The anatomy of a DQG certificate for BeF⁺, (6e, 7o)

The bond length is set to 1.36 Å. H is the Coulomb Hamiltonian of 6 electrons in the 7 natural orbitals of a ¹A₁ CASSCF/cc-pVTZ solution, with 3 inner orbitals (3 a₁) kept full. This finite model is defined by its integrals in double precision, and its lower bounds say nothing about the continuum.

Orbitals (C2v labels; main atomic weights; outer means beyond the valence shells):
1 (a₁): σ on F; F 2p 85%
2 (b₁), 3 (b₂): F 2pπ
4 (b₁), 5 (b₂): partly outer F pπ
6 (a₁): partly outer σ
7 (a₁): outer F dσ

The determinant Φ with occupations |2220000⟩ lies at −113.8272 hartree. E is H's lowest singlet eigenvalue, in millihartree (mEh) from there, and −E will be called the correlation energy. Which spin and symmetry blocks of the D, Q and G conditions carry the lower bound, and which squares hold its slack?

Energy bounds are rounded outwards (lower ones down, upper ones up). The gaps and percentages that follow come from the printed numbers, except the channels' shares in Φ and Ψ, which are rounded to add up to 100%.

⟨H⟩ is linear in the one- and two-electron density matrices (the moments), so its minimum under conditions that every state obeys is a lower bound, here certified in interval arithmetic. The minimizing moments are called the optimum. With annihilators a, occupations n = a†a and their total N, ⟨B†B⟩ ≥ 0 for any linear combination B of monomials aa (D), a†a† (Q) or a†a (G). For aaa (T1) or a†aa (T2), the three-electron terms cancel in ⟨B†B + BB†⟩ ≥ 0. T2′ is ⟨B†B + CC†⟩ ≥ 0, where C is of type a†aa and B adds single annihilators to it. The moments are spin-invariant, and obey the sum rules ⟨X(N − 6)⟩ = ⟨XS_z⟩ = 0 for X = 1 or a†a. So the 6 electrons form 6 singlet and 9 triplet pairs, and the 8 holes 10 and 18. The singlet operators are P(p,q) = (a_p↑a_q↓ + a_q↑a_p↓)/√2, P(p,p) = a_p↑a_p↓ and C(p,q) = (a†_p↑a_q↑ + a†_p↓a_q↓)/√2, and the triplets are represented by R(p,q) = a_p↑a_q↑ and M(p,q) = a†_p↑a_q↓. Each condition thus splits into a singlet and a triplet channel, which are matrices with a row for each operator.

Full CI (142 ¹A₁ functions) gives a state Ψ with the leading weights |2220000⟩ 0.969, |2111100⟩ 0.0066, |1121010⟩ 0.0057, |1210110⟩ 0.0057, |2022000⟩ 0.0038, |2200200⟩ 0.0038 and occupations 1.979, 1.979, 1.979, 0.021, 0.021, 0.020, 0.002. Ψ proves E ≤ −112.887 and is numerically exact, so a lower bound's gap to that is its own slack. DQG gives E ≥ −115.98 in 0.05 s, a gap of 3.093 mEh, or 2.7% of the correlation energy.

The multipliers found write H − L = Σ w B†B, with L the bound and w ≥ 0 in mEh, up to the sum rules and the spin average. So in Φ the squares add up to −L = 115.98 mEh. These are the largest, with the leading terms of each normalized B (all such details are uncertified).
block | terms of B that annihilate Φ | its other terms | w | ⟨B†B⟩ in Φ | product
G singlet A₁ | 0.63 C(1,6) − 0.52 C(2,4) − 0.52 C(3,5) + … | −0.12 C(4,2) − 0.12 C(5,3) + 0.11 C(6,1) + 0.02 C(1,1) + … | 2085 | 0.043 | 89.7
G triplet A₁ | 0.58 M(1,6) − 0.56 M(2,4) − 0.56 M(3,5) + … | −0.05 M(6,1) + 0.05 M(4,2) + 0.05 M(5,3) + … | 1204 | 0.0081 | 9.75
D singlet A₁ | 0.98 P(7,7) + 0.15 P(6,7) + … | 0.03 P(1,1) + … | 4181 | 0.0011 | 4.60
Q singlet A₁ | 0.58 P†(2,2) + 0.58 P†(3,3) + 0.57 P†(1,1) + … | 0.05 P†(6,6) + 0.05 P†(4,4) + 0.05 P†(5,5) + 0.03 P†(7,7) + … | 529 | 0.0073 | 3.86
That is 93% of the sum.

In Ψ they add up to the gap, and the bound would be exact if every B annihilated Ψ. These are the largest there.
block | terms of B that annihilate Φ | its other terms | w | ⟨B†B⟩ in Ψ | product
G singlet A₁ | 0.63 C(1,6) − 0.52 C(2,4) − 0.52 C(3,5) + … | −0.12 C(4,2) − 0.12 C(5,3) + 0.11 C(6,1) + 0.02 C(1,1) + … | 2085 | 0.00028 | 0.584
G singlet A₁ | 0.73 C(1,6) + 0.46 C(2,4) + 0.46 C(3,5) + … | −0.03 C(6,1) + 0.01 C(1,1) + … | 738 | 0.00027 | 0.199
G singlet A₁ | 0.59 C(1,7) − 0.50 C(6,7) − 0.33 C(6,6) + … | −0.35 C(1,1) + 0.17 C(2,2) + 0.17 C(3,3) + … | 479 | 0.00039 | 0.187
G singlet B₁ | 0.69 C(2,6) − 0.65 C(1,4) − 0.16 C(2,7) + … | none above 0.01 | 716 | 0.00025 | 0.179
That is 37% of the sum.

Each channel's share of those two sums, over all its squares before rounding, and the bound without it:
channel | rows | in Φ | in Ψ | E ≥ without it | factor on the gap
D singlet | 28 | 8% | 15% | −122.92 | ×3.24
D triplet | 21 | < 1% | 3% | −117.10 | ×1.36
Q singlet | 28 | 3% | 4% | −118.93 | ×1.95
Q triplet | 21 | < 1% | < 1% | −115.98 | ×1.00
G singlet | 49 | 79% | 66% | −656 | ×176
G triplet | 49 | 10% | 12% | −123.39 | ×3.40

Without the G singlet, the optimum violates G, for example on orbitals 1 [σ on F], 2 [F 2pπ], 4 [partly outer F pπ] and 6 [partly outer σ]. Take B₁ = a†₄↓a₂↓, B₂ = a†₆↓a₁↓ and B₃ = a†₁↑a₆↑.
rounded mean of | Ψ | optimum
B₁†B₁ = n₂↓(1−n₄↓) = n₂↓ − n₂↓n₄↓ | 0.989 | 0.929
B₂†B₂ = n₁↓(1−n₆↓) = n₁↓ − n₁↓n₆↓ | 0.989 | 0.929
B₃†B₃ = (1−n₁↑)n₆↑ = n₆↑ − n₁↑n₆↑ | 0.009 | 0.070
B₁†B₂ = a†₂↓a₄↓a†₆↓a₁↓ = −a†₂↓a†₆↓a₄↓a₁↓ | −0.008 | 0.000
B₁†B₃ = a†₂↓a₄↓a†₁↑a₆↑ = −a†₁↑a†₂↓a₆↑a₄↓ | 0.043 | 0.256
B₂†B₃ = a†₁↓a₆↓a†₁↑a₆↑ = a†₁↑a†₁↓a₆↓a₆↑ | −0.061 | −0.256
For B = B₁ − B₂ − 3B₃, the last column gives ⟨B†B⟩ = 0.929 + 0.929 + 9×0.070 − 2×0.000 − 6×0.256 − 6×0.256 = −0.584, against 1.451 in Ψ.

Without the G triplet, the optimum violates G, for example on orbital 7 [outer F dσ]. For B = a†₇↑a₇↓, B†B = (1−n₇↑)n₇↓ = n₇↓ − n₇↑n₇↓ has the rounded mean 0.0000 in Ψ, but −0.0009 in that optimum.

Without the D singlet, the optimum violates D, for example on orbitals 1 [σ on F] and 6 [partly outer σ]. Take B₁ = a₁↓a₁↑ and B₂ = a₆↓a₆↑.
rounded mean of | Ψ | optimum
B₁†B₁ = n₁↑n₁↓ | 0.9836 | 0.9842
B₂†B₂ = n₆↑n₆↓ | 0.0041 | 0.0028
B₁†B₂ = a†₁↑a†₁↓a₆↓a₆↑ | −0.0609 | −0.0701
In the last column the cross term's size exceeds the Cauchy–Schwarz limit √(0.9842×0.0028) = 0.0525. For B = B₁ + 10B₂, ⟨B†B⟩ = 0.9842 + 100×0.0028 − 20×0.0701 = −0.1378, against 0.1756 in Ψ.

Without the Q singlet, the optimum violates Q, for example on orbitals 1 [σ on F] and 6 [partly outer σ]. Take B₁ = a†₆↑a†₆↓ and B₂ = a†₁↑a†₁↓.
rounded mean of | Ψ | optimum
B₁†B₁ = (1−n₆↑)(1−n₆↓) = 1 − n₆↑ − n₆↓ + n₆↑n₆↓ | 0.9841 | 0.9850
B₂†B₂ = (1−n₁↑)(1−n₁↓) = 1 − n₁↑ − n₁↓ + n₁↑n₁↓ | 0.0046 | 0.0035
B₁†B₂ = a₆↓a₆↑a†₁↑a†₁↓ = a†₁↑a†₁↓a₆↓a₆↑ | −0.0609 | −0.0675
In the last column the cross term's size exceeds the Cauchy–Schwarz limit √(0.9850×0.0035) = 0.0587. For B = B₁ + 12B₂, ⟨B†B⟩ = 0.9850 + 144×0.0035 − 24×0.0675 = −0.1310, against 0.1849 in Ψ.

Without the D triplet, the optimum violates D, for example on orbitals 1 [σ on F], 2 [F 2pπ], 4 [partly outer F pπ] and 7 [outer F dσ]. Take B₁ = a₄↑a₂↑ and B₂ = a₇↑a₁↑.
rounded mean of | Ψ | optimum
B₁†B₁ = n₂↑n₄↑ | 0.00038 | 0.00003
B₂†B₂ = n₁↑n₇↑ | 0.00011 | 0.00001
B₁†B₂ = a†₂↑a†₄↑a₇↑a₁↑ | −0.00001 | −0.00022
In the last column the cross term's size exceeds the Cauchy–Schwarz limit √(0.00003×0.00001) = 0.00002. For B = B₁ + B₂, ⟨B†B⟩ = 0.00003 + 0.00001 − 2×0.00022 = −0.00040, against 0.00047 in Ψ.

Dropping a single symmetry block of G gives these lower bounds, and factors on the gap.
symmetry | rows | singlet | triplet
A₁ | 17 | −656 (×176) | −123.37 (×3.39)
A₂ | 8 | −119.13 (×2.02) | −116.02 (×1.01)
B₁ | 12 | −121.65 (×2.83) | −115.98 (×1.00)
B₂ | 12 | −121.65 (×2.83) | −115.98 (×1.00)

Adding three-index channels to DQG, one at a time:
added | rows | E ≥ | gap closed | seconds
T1 doublet | 112 | −114.96 | 33% | 0.1
T1 quartet | 35 | −115.94 | 1.3% | 0.07
T2′ doublet | 350 | −113.140 | 92% | 0.4
T2′ quartet | 147 | −114.720 | 41% | 0.1
all four | 644 | −113.140 | 92% | 0.6